A lower bound from overlapping impurity models for a 14-site piece of the square lattice in the attractive Hubbard model

The sites, with one orbital each, lie on a square grid:

 1   2       3   4
 5   6   7   8   9
    10      11
    12  13  14

The 16 nearest-neighbour bonds are 1–2, 3–4, 5–6–7–8–9, 12–13–14, 1–5, 2–6, 3–8, 4–9, 6–10, 8–11, 10–12 and 11–14. The Hamiltonian is H = −t Σ hᵢⱼ + U Σ nᵢ↑nᵢ↓, where hᵢⱼ = Σσ (c†ᵢσ cⱼσ + h.c.) hops along a bond. Here t = 1 and U = −2, so energies are in units of t.

We bound E₀, the lowest energy of this finite lattice model with seven electrons, by writing H as small impurity models plus free electrons.

Bounds are rounded outwards (lower ones down, upper ones up, after a tiny safety margin that can shift even round values). Gaps and their percentages come from the printed numbers.

The one-electron levels are ±2.500, ±2.175, ±1.689, ±1.126, ±0.947 and 0 (four times), so seven free electrons leave an open shell, with one in the orbital at −1.126. The best determinant found gives −15.764 and a Lanczos vector of spin 1/2 over 364,364 determinants gives E₀ ≤ −16.231. The difference, 0.467, serves as the correlation energy.

Let P be the spin-summed density matrix of free electrons at a temperature τ. For τ = 1, the best of seven tried for single sites, the chemical potential is −1.59 and the occupations, each rounded from its full value, are 1.43, 1.28, 1.05, 0.77, 0.69, 0.34 (×4), 0.15, 0.12, 0.07, 0.05 and 0.03. In P, site i is tied to just one other orbital, its bath fᵢ ∝ Σ Pᵢⱼcⱼ over j ≠ i. Since −2n↑n↓ = −(n − 1)² − (n − 1), we take from H, for each site, the two-orbital piece −(nᵢ − 1)² − vΣσ(c†ᵢσfᵢσ + h.c.) + a(nᵢ − 1) + b(Σσ f†ᵢσfᵢσ − 1), with fᵢ normalized. What remains has no interaction, and the lowest energies of all the parts add up to a lower bound, although the fᵢ overlap. A piece's lowest energy is taken over all electron numbers. Below, fᵢ is row i of 100P, rounded and without its smallest entries, for the first of the equivalent sites; v, a and b are tuned; and the slack is the piece's mean in the symmetry-averaged trial state less its bound.

sites | fᵢ ∝ | v | a | b | energy ≥ | slack
1, 4 | 28c₂ + 28c₅ + 13c₆ | 0.42 | 0.36 | 0.17 | −1.5301 | 0.067
2, 3, 5, 9 | 28c₁ + 28c₆ + 14c₅ + 6c₇ + 6c₁₀ | 0.55 | 0.61 | 0.23 | −1.8401 | 0.042
6, 8 | 28c₂ + 28c₅ + 28c₇ + 28c₁₀ + 13c₁ + 6c₈ + 6c₁₂ | 0.72 | 0.51 | 0.45 | −2.0267 | 0.058
7 | 28c₆ + 28c₈ + 6c₂ + 6c₃ + 6c₅ + 6c₉ + 6c₁₀ + 6c₁₁ | 0.47 | 0.48 | 0.19 | −1.6701 | 0.035
10, 11 | 29c₁₂ + 28c₆ + 7c₁₃ + 6c₂ + 6c₅ + 6c₇ | 0.52 | 0.48 | 0.24 | −1.7201 | 0.126
12, 14 | 29c₁₀ + 29c₁₃ + 7c₁₄ + 6c₆ | 0.67 | 0.61 | 0.36 | −1.9739 | 0.126
13 | 29c₁₂ + 29c₁₄ + 7c₁₀ + 7c₁₁ | 0.69 | 0.64 | 0.38 | −2.0201 | 0.057

The 14 pieces add up to at least −25.5522. H's one-body matrix less theirs has eigenvalues e = −1.8495, −1.5844, −1.1901, −1.0441, −1.0439, −1.0167, −0.9940 (twice), −0.9671, −0.6088, −0.5660, −0.3407, 0.2695 and 0.5198, and the remainder is Σ e(n − 1) over those orbitals, plus (U/2)(7 − 14) = 7. With 7 electrons Σ e(n − 1) is at least 1.117, so E₀ ≥ 7 + 1.117 − 25.5522 = −17.4352. The 14 pieces' slacks add up to 1.014, which is 84% of the 1.2042 between this and the upper bound.

With P unrounded, τ sets how far the baths reach. A piece can also be a bond with its baths (orthogonalized to it and each other), any one-body terms and tuned shares of U. Each bound is found and verified in about 0.2 s for sites and 0.6 s for bonds, and gaps are shares of the correlation energy.

τ | neighbours' share of Σ Pᵢⱼ², i ≠ j | E₀ ≥ from 14 sites | gap | E₀ ≥ from 16 bonds | gap
0.1 | 68% | −17.823 | 341% | −17.057 | 177%
0.2 | 71% | −17.583 | 290% | −17.010 | 167%
0.3 | 74% | −17.434 | 258% | −16.977 | 160%
0.5 | 80% | −17.359 | 242% | −16.925 | 149%
0.7 | 85% | −17.341 | 238% | −16.895 | 142%
1 | 91% | −17.330 | 235% | −16.907 | 145%
2 | 97% | −17.339 | 237% | −16.995 | 164%

At τ = 0.7, the 24 connected triples with their baths (up to six orbitals, 34 s) give E₀ ≥ −16.656, a gap of 91%. Without baths, the bounds and gaps are −20.856 (990%) for sites, −19.071 (608%) for bonds, −17.671 (308%) for triples and −17.311 (231%) for connected sets of four. At best, −16.656 ≤ E₀ ≤ −16.231. At other U, the best of those temperatures give:

U | best determinant | E₀ ≤ | τ | E₀ ≥ from sites | gap | τ | E₀ ≥ from bonds | gap
−0.5 | −14.3144 | −14.3427 | 0.3 | −14.6608 | 1124% | 0.1 | −14.4871 | 510%
−1 | −14.783 | −14.898 | 0.5 | −15.504 | 527% | 0.3 | −15.219 | 279%
−4 | −18.389 | −19.794 | 2 | −21.649 | 132% | 1 | −21.120 | 94%
−8 | −28.273 | −29.428 | 2 | −32.749 | 288% | 2 | −32.133 | 234%